Where Temple's bound loses for ¹Σ⁺, ³Σ⁺ and ³Π in LiHeH⁴⁺ (line with spacings R and 5R/4, R = 1.25 bohr)

Two electrons move in the continuum around fixed nuclei: He, Li and H lie on a line in that order, with spacings R and 5R/4, where R = 1.25. In atomic units Ĥ = h₁ + h₂ + 1/r₁₂, with h = −∇²/2 − 2/r_He − 3/r_Li − 1/r_H. Energies omit the nuclear repulsion, 6/1.25 + 3/1.5625 + 2/2.8125 ≈ 7.431. The point group is C∞v, of whose rotations about the z axis only multiples of 45° are used to sort the states. In each of the sectors ¹Σ⁺ (totally symmetric), ³Σ⁺ and ³Π (transforming like x), the levels are E₀ ≤ E₁ ≤ …, with each multiplet counted once. How is a trial function's residual spread over kinetic energy, and what does weighting it gain?

Bounds are rounded outwards (lower ones and ρ down, upper ones up), and gaps and percentages come from the printed numbers. Gaps, w and w·m are rounded up, and shares of ‖r‖² down.

Certified lower bounds on the levels of h include −6.790 (1σ), −4.443 (2σ), −2.963 (3σ), −2.898 (1π), −2.194 (4σ), −1.899 (2π) and −1.521 (3π). Their sums bound the levels of Ĥ, as the repulsion is positive. Bazley's projection, 1/r₁₂ ≥ (Q r₁₂ Q)⁻¹ with Q spanned by the pairs of 37 orbitals, restores part of it:

sector | some low configurations without repulsion | Bazley's E₀ ≥ | Bazley's E₁ ≥
¹Σ⁺ | (1σ)² −13.580, 1σ 2σ −11.233, 1σ 3σ −9.753 | −12.052 | −10.265
³Σ⁺ | 1σ 2σ −11.233, 1σ 3σ −9.753, 1σ 4σ −8.984 | −10.472 | −9.102
³Π | 1σ 1π −9.688, 1σ 2π −8.689, 1σ 3π −8.311 | −8.943 | −8.165

For a normalized ψ of K symmetrized correlated Gaussians, λ = ⟨Ĥ⟩ is an upper bound and r = (Ĥ − λ)ψ is the residual. If λ < ρ ≤ E₁, then (Ĥ − E₀)(Ĥ − ρ) ≥ 0, which gives Temple's E₀ ≥ λ − ‖r‖²/(ρ − λ). Even with half its kinetic energy, h is certified to stay above −12.1. So with T the electrons' kinetic energy and any s > 0, Ĥ + c ≥ (T + s)/2 for c = 24.2 + s/2. Dividing the product by Ĥ + c discounts the residual's short wavelengths, and gives the weighted bound E₀ ≥ λ − μ(ρ + c)/(ρ − λ) for a certified μ ≥ 2⟨r|(T + s)⁻¹|r⟩. Both norms are rounded up far enough to cover the rounding of λ.

Both norms come from m(t) = ⟨r|exp(−tT)|r⟩, in which kinetic energies above about 1/t are damped: ‖r‖² = m(0), and μ must be at least 2∫exp(−st)m(t)dt over t > 0. That integrand is convex, so trapezoids overestimate it, and any μ ≥ Σ w·m will do. The weight w is exp(−st) times the lengths of the intervals beside t, with 2/s for the unbounded one. Each sector's first table has m for several bases, and that sum for the largest, all rounded up. Its second compares some smaller bases' gaps with their error, estimated by the height δ of their λ above the best one.

¹Σ⁺ has ρ = −10.265, s = 5 and c = 26.7:

t | m, K = 16 | m, K = 64 | m, K = 256 | w | w·m
0 | 8.76 | 2.07 | 0.336 | 1.00×10⁻⁶ | 3.36×10⁻⁷
1×10⁻⁶ | not computed | not computed | 0.0159 | 5.00×10⁻⁶ | 7.95×10⁻⁸
5×10⁻⁶ | not computed | not computed | 0.00457 | 1.90×10⁻⁵ | 8.69×10⁻⁸
2×10⁻⁵ | not computed | 0.218 | 0.00176 | 9.50×10⁻⁵ | 1.68×10⁻⁷
0.0001 | 2.57 | 0.0694 | 0.000542 | 0.000480 | 2.61×10⁻⁷
0.0005 | 1.12 | 0.0212 | 0.000180 | 0.00190 | 3.42×10⁻⁷
0.002 | 0.465 | 0.00746 | 6.48×10⁻⁵ | 0.00941 | 6.10×10⁻⁷
0.01 | 0.114 | 0.00173 | 1.55×10⁻⁵ | 0.0457 | 7.09×10⁻⁷
0.05 | 0.0212 | 0.000271 | 2.09×10⁻⁶ | 0.148 | 3.10×10⁻⁷
0.2 | 0.00327 | 3.45×10⁻⁵ | 2.27×10⁻⁷ | 0.203 | 4.61×10⁻⁸

The sum is at most 2.95×10⁻⁶. With μ = 2.95×10⁻⁶ and λ = −11.9285242 the gap is 2.95×10⁻⁶·16.435/1.6635242 ≤ 0.0000292, against Temple's 0.336/1.6635242 ≤ 0.202. So E₀ ∈ [−11.9285534, −11.9285242].

K | λ | δ | ‖r‖² | μ | Temple gap/δ | weighted gap/δ
2 | −11.618 | 0.311 | 35.9 | 0.463 | 85 | 18
4 | −11.802 | 0.127 | 25.8 | 0.211 | 132 | 18
8 | −11.893 | 0.0355 | 17.6 | 0.0753 | 305 | 21
32 | −11.9273 | 0.00122 | 5.04 | 0.00292 | 2485 | 24
64 | −11.92840 | 0.000124 | 2.07 | 0.000333 | 10036 | 27

³Σ⁺ has ρ = −9.102, s = 5 and c = 26.7:

t | m, K = 16 | m, K = 64 | m, K = 256 | w | w·m
0 | 10.1 | 1.87 | 0.305 | 1.00×10⁻⁶ | 3.05×10⁻⁷
1×10⁻⁶ | not computed | not computed | 0.0151 | 5.00×10⁻⁶ | 7.55×10⁻⁸
5×10⁻⁶ | not computed | not computed | 0.00457 | 1.90×10⁻⁵ | 8.69×10⁻⁸
2×10⁻⁵ | not computed | 0.257 | 0.00185 | 9.50×10⁻⁵ | 1.76×10⁻⁷
0.0001 | 4.11 | 0.0872 | 0.000617 | 0.000480 | 2.97×10⁻⁷
0.0005 | 1.51 | 0.0242 | 0.000228 | 0.00190 | 4.34×10⁻⁷
0.002 | 0.472 | 0.00893 | 9.12×10⁻⁵ | 0.00941 | 8.59×10⁻⁷
0.01 | 0.115 | 0.00231 | 2.28×10⁻⁵ | 0.0457 | 1.05×10⁻⁶
0.05 | 0.0239 | 0.000413 | 3.04×10⁻⁶ | 0.148 | 4.50×10⁻⁷
0.2 | 0.00388 | 4.23×10⁻⁵ | 3.34×10⁻⁷ | 0.203 | 6.79×10⁻⁸

The sum is at most 3.81×10⁻⁶. With μ = 3.81×10⁻⁶ and λ = −10.4478310 the gap is 3.81×10⁻⁶·17.598/1.3458310 ≤ 0.0000499, against Temple's 0.305/1.3458310 ≤ 0.227. So E₀ ∈ [−10.4478809, −10.4478310].

K | λ | δ | ‖r‖² | μ | Temple gap/δ | weighted gap/δ
2 | −10.011 | 0.437 | 30.5 | 0.640 | 77 | 28
4 | −10.315 | 0.133 | 22.4 | 0.204 | 139 | 22
8 | −10.404 | 0.0438 | 14.9 | 0.0728 | 261 | 22
32 | −10.4463 | 0.00153 | 4.99 | 0.00349 | 2426 | 30
64 | −10.44766 | 0.000171 | 1.87 | 0.000410 | 8127 | 31

³Π has ρ = −8.165, s = 5 and c = 26.7 (its Gaussians also reach ³Φ, which Bazley's bound puts above −7.660):

t | m, K = 16 | m, K = 64 | m, K = 256 | w | w·m
0 | 5.64 | 1.46 | 0.544 | 1.00×10⁻⁶ | 5.44×10⁻⁷
1×10⁻⁶ | not computed | not computed | 0.115 | 5.00×10⁻⁶ | 5.75×10⁻⁷
5×10⁻⁶ | not computed | not computed | 0.0191 | 1.90×10⁻⁵ | 3.63×10⁻⁷
2×10⁻⁵ | not computed | 0.168 | 0.00645 | 9.50×10⁻⁵ | 6.13×10⁻⁷
0.0001 | 1.59 | 0.0626 | 0.00237 | 0.000480 | 1.14×10⁻⁶
0.0005 | 0.559 | 0.0191 | 0.000762 | 0.00190 | 1.45×10⁻⁶
0.002 | 0.268 | 0.00761 | 0.000315 | 0.00941 | 2.97×10⁻⁶
0.01 | 0.0827 | 0.00248 | 0.000103 | 0.0457 | 4.71×10⁻⁶
0.05 | 0.0185 | 0.000524 | 2.15×10⁻⁵ | 0.148 | 3.19×10⁻⁶
0.2 | 0.00293 | 7.09×10⁻⁵ | 2.67×10⁻⁶ | 0.203 | 5.43×10⁻⁷

The sum is at most 1.61×10⁻⁵. With μ = 1.61×10⁻⁵ and λ = −8.925462 the gap is 1.61×10⁻⁵·18.535/0.760462 ≤ 0.000393, against Temple's 0.544/0.760462 ≤ 0.716. So E₀ ∈ [−8.925855, −8.925462].

K | λ | δ | ‖r‖² | μ | Temple gap/δ | weighted gap/δ
1 | −8.174 | 0.751 | 21.7 | 1.02 | 3211 | 2797
2 | −8.696 | 0.229 | 22.2 | 0.339 | 183 | 52
4 | −8.831 | 0.0945 | 15.7 | 0.121 | 249 | 36
8 | −8.896 | 0.0295 | 10.7 | 0.0464 | 496 | 40
32 | −8.9244 | 0.00106 | 3.30 | 0.00236 | 4100 | 54

At most 2.72 m(t) of ‖r‖² can lie at kinetic energies T < 1/t, so the rest lies higher. That share is shown for the largest basis, using a lower bound on its ‖r‖². The table also gives the factors by which the error and the two norms fall as K grows, and the enclosure's width relative to the ionization energy (the ion's ground energy, from a separate trial function, less this level's upper bound: −6.788 + 11.928 = 5.140 for ¹Σ⁺, −6.788 + 10.447 = 3.659 for ³Σ⁺, −6.788 + 8.925 = 2.137 for ³Π).

sector | share of ‖r‖² | K | δ falls by | μ by | ‖r‖² by | width | seconds for the largest basis
¹Σ⁺ | 1 − 2.72·0.0159/0.335 ≥ 87% at T > 1000000 | 8 → 64 | 286 | 226 | 8.5 | 0.00057% | 52
³Σ⁺ | 1 − 2.72·0.0151/0.304 ≥ 86% at T > 1000000 | 8 → 64 | 256 | 178 | 8.0 | 0.0014% | 51
³Π | 1 − 2.72·0.0191/0.541 ≥ 90% at T > 200000 | 4 → 32 | 89 | 51 | 4.8 | 0.018% | 88